Completing the square for a quartic single well

(a) A particle on the line has H = −d²/dx² + V with V = 4x⁴ + x³/2 − 4x (ħ²/2m = 1). E₀ is its lowest energy. Bound E₀ from below by factorizing H, and from above by a trial state.
(b) As in (a), with V = 4x⁴ + x³ − 4x.

Bounds are rounded outwards (lower ones down, upper ones up). Gaps, and the percentages by which bounds miss, come from the rounded numbers as printed.

(a) For real W(x), integrating ‖ψ′ + Wψ‖² by parts gives H = A†A + U, with A = d/dx + W and U = V + W′ − W². As A†A ≥ 0, E₀ ≥ inf U, and a number lies under U if the difference can be written with no negative term.

With W = ax², U = (4 − a²)x⁴ + x³/2 + (2a − 4)x, and inf U is largest near a = 1.92. For W = 7x²/4,
  W′ = 7x/2 and W² = 49x⁴/16
  U = 15x⁴/16 + x³/2 − x/2
  U + 1/6 = 15x⁴/16 + x³/2 − x/2 + 1/6 = (15/16)(x² + 4x/15 − 1/3)² + (4/9)(x − 3/8)² + 41x²/360 ≥ 0
so E₀ ≥ −1/6 > −0.17.

With W = kx² + bx + a, U = (4 − k²)x⁴ + (1/2 − 2bk)x³ − (2ak + b²)x² + (−2ab + 2k − 4)x + b − a², and inf U is largest near a = −0.757, b = 1.39 and k = 1.19. For W = 4x²/3 + 7x/6 − 2/3,
  W′ = 8x/3 + 7/6 and W² = 16x⁴/9 + 28x³/9 − 5x²/12 − 14x/9 + 4/9
  U = 20x⁴/9 − 47x³/18 + 5x²/12 + 2x/9 + 13/18
  U − 2/3 = 20x⁴/9 − 47x³/18 + 5x²/12 + 2x/9 + 1/18 = (20/9)(x² − 47x/80 − 1/8)² + (25/192)(x − 2/5)² + 3x²/40 ≥ 0
so E₀ ≥ 2/3 > 0.66.

Upper bound. The mean energy of any trial state is at least E₀. Take ψ = φ = e^(−3(x − 1/3)²/2), so that ψ′/φ = 1 − 3x. Averaging over the normalized φ², x is Gaussian with mean 1/3 and variance 1/6, so ⟨x⟩ = 1/3, ⟨x²⟩ = 5/18, ⟨x³⟩ = 11/54 and ⟨x⁴⟩ = 67/324. Then
  kinetic = ⟨9x² − 6x + 1⟩ = 5/2 − 2 + 1 = 3/2
  potential = ⟨4x⁴ + x³/2 − 4x⟩ = 67/81 + 11/108 − 4/3 = −131/324
and E₀ ≤ 3/2 − 131/324 = 355/324 < 1.10.

A more flexible state does better. Take ψ = (1 − x/2)φ with φ = e^(−9(x − 2/3)²/8), so that ψ′/φ = 9x²/8 − 3x + 1. Averaging over the normalized φ², x is Gaussian with mean 2/3 and variance 2/9, so ⟨x⟩ = 2/3, ⟨x²⟩ = 2/3, ⟨x³⟩ = 20/27, ⟨x⁴⟩ = 76/81, ⟨x⁵⟩ = 104/81 and ⟨x⁶⟩ = 1384/729. Then
  norm = ⟨x²/4 − x + 1⟩ = 1/6 − 2/3 + 1 = 1/2
  kinetic = ⟨81x⁴/64 − 27x³/4 + 45x²/4 − 6x + 1⟩ = 19/16 − 5 + 15/2 − 4 + 1 = 11/16
  potential = ⟨x⁶ − 31x⁵/8 + 7x⁴/2 − x³/2 + 4x² − 4x⟩ = 1384/729 − 403/81 + 266/81 − 10/27 + 8/3 − 8/3 = −119/729
and E₀ ≤ (11/16 − 119/729)/(1/2) = 6115/5832 < 1.05.

So 0.66 ≤ E₀ ≤ 1.05, a gap of 14% of the zero-point energy (2.78). Numerically (uncertified) E₀ ≈ 1.010. On the same scale the lower bounds −0.17 and 0.66 miss it by 42% and 13%, and the upper bounds 1.10 and 1.05 by 3.2% and 1.4%. In the numerical state, and for the last W, ⟨A†A⟩ makes up 40% of E₀ − 2/3 and ⟨U − 2/3⟩ the other 60%.

(b) With W = ax², U = (4 − a²)x⁴ + x³ + (2a − 4)x, and inf U is largest near a = 1.84. For W = 5x²/3,
  W′ = 10x/3 and W² = 25x⁴/9
  U = 11x⁴/9 + x³ − 2x/3
  U + 3/16 = 11x⁴/9 + x³ − 2x/3 + 3/16 = (11/9)(x² + 9x/22 − 1/4)² + (25/64)(x − 8/15)² + 101x²/6336 ≥ 0
so E₀ ≥ −3/16 > −0.19.

With W = kx² + bx + a, U = (4 − k²)x⁴ + (1 − 2bk)x³ − (2ak + b²)x² + (−2ab + 2k − 4)x + b − a², and inf U is largest near a = −0.715, b = 1.44 and k = 1.20. For W = 4x²/3 + 4x/3 − 2/3,
  W′ = 8x/3 + 4/3 and W² = 16x⁴/9 + 32x³/9 − 16x/9 + 4/9
  U = 20x⁴/9 − 23x³/9 + 4x/9 + 8/9
  U − 4/5 = 20x⁴/9 − 23x³/9 + 4x/9 + 4/45 = (20/9)(x² − 23x/40 − 1/6)² + (13/2160)(x + 20/13)² + 68/5265 ≥ 0
so E₀ ≥ 4/5 = 0.8.

Upper bound. Take ψ = φ = e^(−3(x − 1/3)²/2), so that ψ′/φ = 1 − 3x. Averaging over the normalized φ², x is Gaussian with mean 1/3 and variance 1/6, so ⟨x⟩ = 1/3, ⟨x²⟩ = 5/18, ⟨x³⟩ = 11/54 and ⟨x⁴⟩ = 67/324. Then
  kinetic = ⟨9x² − 6x + 1⟩ = 5/2 − 2 + 1 = 3/2
  potential = ⟨4x⁴ + x³ − 4x⟩ = 67/81 + 11/54 − 4/3 = −49/162
and E₀ ≤ 3/2 − 49/162 = 97/81 < 1.20.

So 0.80 ≤ E₀ ≤ 1.20, a gap of 14% of the zero-point energy (2.79). Numerically (uncertified) E₀ ≈ 1.114. On the same scale the lower bounds −0.19 and 0.80 miss it by 47% and 11%, and the upper by 3.1%. In the numerical state, and for the last W, ⟨A†A⟩ makes up 36% of E₀ − 4/5 and ⟨U − 4/5⟩ the other 64%.